Exactly solvable pieces for the spin-5/2 Heisenberg model on the triangle-decorated martini lattice, J = (−1/3, −1, 1, 1/2, 3/4)

Spins 5/2 sit on the infinite martini lattice with an extra site joined to both ends of every bond. Its 2D cell has ten sites (A1 to A3, B, C1 to C3, D1 to D3), and B(0,−1) is B shifted by (0,−1) cells. Each cell's 18 bonds form five symmetry classes:
class 1, J₁ = −1/3: A1–A2, A1–A3, A2–A3 (original bonds, making triangles)
class 2, J₂ = −1: A1–C1, A1–C3, A2–C1, A2–C2, A3–C2, A3–C3 (making hexagons)
class 3, J₃ = 1: A1–B(0,−1), A2–B, A3–B(−1,0) (original bonds, making three-arm stars)
class 4, J₄ = 1/2: A1–D3(0,−1), A2–D1, A3–D2 (making dimers)
class 5, J₅ = 3/4: B–D1, B–D2(1,0), B–D3 (making three-arm stars)
H = Σ J Sᵢ·Sⱼ counts each bond once, with ħ = 1. Bound the ground-state energy per site, e.

Decimal bounds are rounded outwards (lower ones down, upper ones up). Gaps and percentages come from the printed numbers.

Let cₖ be the mean of ⟨S·S⟩ over class k. The classes have 3/10, 3/5, 3/10, 3/10 and 3/10 bonds per site, so e = −(1/10)c₁ − (3/5)c₂ + (3/10)c₃ + (3/20)c₄ + (9/40)c₅. An operator inequality on a small piece, averaged over its symmetry copies, constrains c₁, c₂, c₃, c₄ and c₅ in any state. Minimizing e under such constraints gives a lower bound. A piece's sites are numbered as listed, and a sum of spins shares its letter with its quantum number.

Single bonds allow −35/4 ≤ c₁, c₂, c₃, c₄, c₅ ≤ 25/4, so e ≥ −329/32, with the optimum c = (25/4, 25/4, −35/4, −35/4, −35/4).

Stars.
(a) On the two-arm star {A1, B(0,−1), D3(0,−1)}, K = S₂+S₃ and T = S₁+K give S₁·K = (1/2)T(T+1) − (1/2)K(K+1) − 35/8, with minimum −15 at (K, T) = (5, 5/2) (next −25/2 at (4, 3/2), then −23/2 at (5, 7/2)). Its bonds 1–2 (class 3) and 1–3 (class 4) give c₃ + c₄ ≥ −15, which the last optimum's −35/2 violates.
(b) The two-arm star {D1, A2, B} has the levels of (a). Its bonds 1–2 (class 4) and 1–3 (class 5) give c₄ + c₅ ≥ −15, which the last optimum's −35/2 violates.
(c) On the six-arm star {B, A2, D1, D3, A1(0,1), A3(1,0), D2(1,0)}, K = S₂+…+S₇ and T = S₁+K give S₁·K = (1/2)T(T+1) − (1/2)K(K+1) − 35/8, with minimum −40 at (K, T) = (15, 25/2) (next −75/2 at (14, 23/2), then −35 at (13, 21/2)). Its bonds 1–2, 1–5, 1–6 (class 3) and 1–3, 1–4, 1–7 (class 5) give 3c₃ + 3c₅ ≥ −40, which the last optimum's −105/2 violates.
By c₁ ≤ 25/4, c₂ ≤ 25/4, (a), (b) and (c), e = (1/10)(−c₁) + (3/5)(−c₂) + (9/80)(c₃ + c₄) + (3/80)(c₄ + c₅) + (1/16)(3c₃ + 3c₅) ≥ −5/8 − 15/4 − 27/16 − 9/16 − 5/2 = −73/8, now at c = (25/4, 25/4, −20/3, −25/3, −20/3).

Simplices.
(d) On the triangle {A2, B, D1}, T = S₁+S₂+S₃ gives S₁·S₂ + S₁·S₃ + S₂·S₃ = (1/2)T(T+1) − 105/8, with minimum −51/4 at T = 1/2 (next −45/4 at 3/2, then −35/4 at 5/2). Its bonds 1–2 (class 3), 1–3 (class 4) and 2–3 (class 5) give c₃ + c₄ + c₅ ≥ −51/4, which the last optimum's −65/3 violates.
The new optimum also rests on a piece of an earlier kind.
(e) On the three-arm star {B, A2, A1(0,1), A3(1,0)}, K = S₂+S₃+S₄ and T = S₁+K give S₁·K = (1/2)T(T+1) − (1/2)K(K+1) − 35/8, with minimum −85/4 at (K, T) = (15/2, 5) (next −75/4 at (13/2, 4), then −65/4 at (11/2, 3)). Its three bonds of class 3 give 3c₃ ≥ −85/4, which the last optimum's −20 satisfies.
By c₁ ≤ 25/4, c₂ ≤ 25/4, (e), (c) and (d), e = (1/10)(−c₁) + (3/5)(−c₂) + (1/40)(3c₃) + (1/40)(3c₃ + 3c₅) + (3/20)(c₃ + c₄ + c₅) ≥ −5/8 − 15/4 − 17/32 − 1 − 153/80 = −1251/160, now at c = (25/4, 25/4, −85/12, 7/12, −25/4).

Complete multipartite pieces gain nothing, as c = (25/4, 25/4, −85/12, 7/12, −25/4) still satisfies the one inequality kept for these pieces: 2c₁ + 2c₂ ≥ −30, from equal weights on the square {A1, A2, A3, C1} (opposite corners first).

Pieces with weighted inner bonds.
(f) On the 5-site piece {B, A1(0,1), A3(1,0), A2, D1}, K = S₄+S₅, L = S₂+S₃+K and T = S₁+L give 8S₁·L + 5S₄·S₅ = 4T(T+1) − 4L(L+1) + (5/2)K(K+1) − 315/4, with minimum −775/4 at (K, L, T) = (3, 8, 11/2) and (4, 9, 13/2) (next −755/4 at (2, 7, 9/2) and (5, 10, 15/2)). Its bonds 1–2, 1–3, 1–4 (class 3), 4–5 (class 4) and 1–5 (class 5), counted with their weights, give 24c₃ + 5c₄ + 8c₅ ≥ −775/4, which the last optimum's −2605/12 violates.
(g) On the three-triangle windmill {B, A2, D1, D3, A1(0,1), A3(1,0), D2(1,0)}, K = S₂+S₃, L = S₄+S₅, M = S₆+S₇, N = K+L+M and T = S₁+N give 6S₁·N + 5S₆·S₇ + 5S₄·S₅ + 5S₂·S₃ = 3T(T+1) − 3N(N+1) + (5/2)M(M+1) + (5/2)L(L+1) + (5/2)K(K+1) − 315/2, with minimum −765/4 at (K, L, M, N, T) = (2, 2, 2, 6, 7/2), (2, 2, 3, 7, 9/2), (2, 3, 3, 8, 11/2) and (3, 3, 3, 9, 13/2) (next −745/4), up to swapping like groups of sites. Its bonds 1–2, 1–5, 1–6 (class 3), 2–3, 4–5, 6–7 (class 4) and 1–3, 1–4, 1–7 (class 5), counted with their weights, give 18c₃ + 15c₄ + 18c₅ ≥ −765/4, which the last optimum's −925/4 violates.
(h) On the three-triangle windmill {B, A2, D1, D3, A1(0,1), A3(1,0), D2(1,0)}, K = S₂+S₃, L = S₄+S₅, M = S₆+S₇, N = K+L+M and T = S₁+N give 8S₁·N + 5S₆·S₇ + 5S₄·S₅ + 5S₂·S₃ = 4T(T+1) − 4N(N+1) + (5/2)M(M+1) + (5/2)L(L+1) + (5/2)K(K+1) − 665/4, with minimum −965/4 at (K, L, M, N, T) = (3, 3, 3, 9, 13/2), (3, 3, 4, 10, 15/2), (3, 4, 4, 11, 17/2) and (4, 4, 4, 12, 19/2) (next −945/4), up to swapping like groups of sites. Its bonds 1–2, 1–5, 1–6 (class 3), 2–3, 4–5, 6–7 (class 4) and 1–3, 1–4, 1–7 (class 5), counted with their weights, give 24c₃ + 15c₄ + 24c₅ ≥ −965/4, which the last optimum's −1245/4 violates.
By c₁ ≤ 25/4, c₂ ≤ 25/4, (f), (g) and (h), e = (1/10)(−c₁) + (3/5)(−c₂) + (3/640)(24c₃ + 5c₄ + 8c₅) + (1/400)(18c₃ + 15c₄ + 18c₅) + (19/3200)(24c₃ + 15c₄ + 24c₅) ≥ −5/8 − 15/4 − 465/512 − 153/320 − 3667/2560 = −1151/160, now at c = (25/4, 25/4, −85/12, −11/4, −5/4).

Trial states give upper bounds.
Point the spins in a plane, with A1 at 0°, A2 at 0°, A3 at 0°, B at 150°, C1 at 0°, C2 at 0°, C3 at 0°, D1 at 300°, D2 at 300°, D3 at 300° in every cell. Then c₁ = (25/4)cos 0°, c₂ = (25/4)cos 0°, c₃ = (25/4)cos 150°, c₄ = (25/4)cos 60° and c₅ = (25/4)cos 150°, so e ≤ −6.7478.
Put B down and A1, A2, A3, C1, C2, C3, D1, D2 and D3 up in every cell. Then 0 of 3, 0 of 6, 3 of 3, 0 of 3 and 3 of 3 bonds are antiparallel, so c = (25/4, 25/4, −25/4, 25/4, −25/4) and e ≤ −215/32 = −6.71875.
On each antiparallel bond, with i up and j down, now apply exp(−2iθ SˣᵢSʸⱼ), and write s = sin θ, u = cos θ. These gates commute, and a partner of spin S shortens a site's mean spin by u^(2S). Summing 2S over a site's partners gives m = 5 (A1, A2, A3, D1, D2, D3), 30 (B) and 0 (C1, C2, C3). With g = uᵐ⁻¹, a gated bond's ⟨S·S⟩ is multiplied by gᵢgⱼ + s(gᵢ + gⱼ), and any other's by u^(2S) for each partner that its ends don't share:
  c₁ = (25/4)u¹⁰
  c₂ = (25/4)u⁵
  c₃ = −(25/4)u³³ − (25/4)su⁴ − (25/4)su²⁹
  c₄ = 25/4
  c₅ = −(25/4)u³³ − (25/4)su⁴ − (25/4)su²⁹
At s = 0.05, c ≈ (6.1723, 6.2110, −6.6094, 6.25, −6.6094) and e ≤ −6.8762.

Each row keeps the pieces above it, except in the last column. Gaps run from the exact fractions above to the −6.8762 of the gated state, relative to its magnitude.
pieces added | inequalities kept for these pieces (the strongest for each left side) | e ≥ | gap | e ≥ from these and single bonds
single bonds | 10 | −10.2813 | 50% | −10.2813
stars | 36 | −9.1250 | 33% | −9.1250
simplices | 3 | −7.8188 | 14% | −8.2563
complete multipartite pieces | 1 | −7.8188 | 14% | −10.2813
pieces with weighted inner bonds | 552 | −7.1938 | 4.6% | −7.1938
The last column also rests on:
  for simplices, e = (1/10)(−c₁) + (3/5)(−c₂) + (3/20)c₃ + (3/40)c₅ + (3/20)(c₃ + c₄ + c₅) ≥ −5/8 − 15/4 − 21/16 − 21/32 − 153/80 = −1321/160
Of the inequalities kept in all rows together, 583 aren't printed above, as no bound in the table needs them.

So −7.1938 ≤ e ≤ −6.8762. The gated state leaves slack 0.0777 in c₁ ≤ 25/4, 0.0390 in c₂ ≤ 25/4, 13.4992 in (f), 47.0616 in (g) and 17.7488 in (h). Multiplied by 1/10, 3/5, 3/640, 1/400 and 19/3200, that is 2%, 7%, 20%, 37% and 33% of the gap of 0.3176 (99% in all, owing to rounding). With e ≤ −6.8762, single bonds and the lettered inequalities force c₁ ≥ 3.074; c₂ ≥ 5.720; −7.084 ≤ c₃ ≤ −2.849; c₅ ≤ 3.606.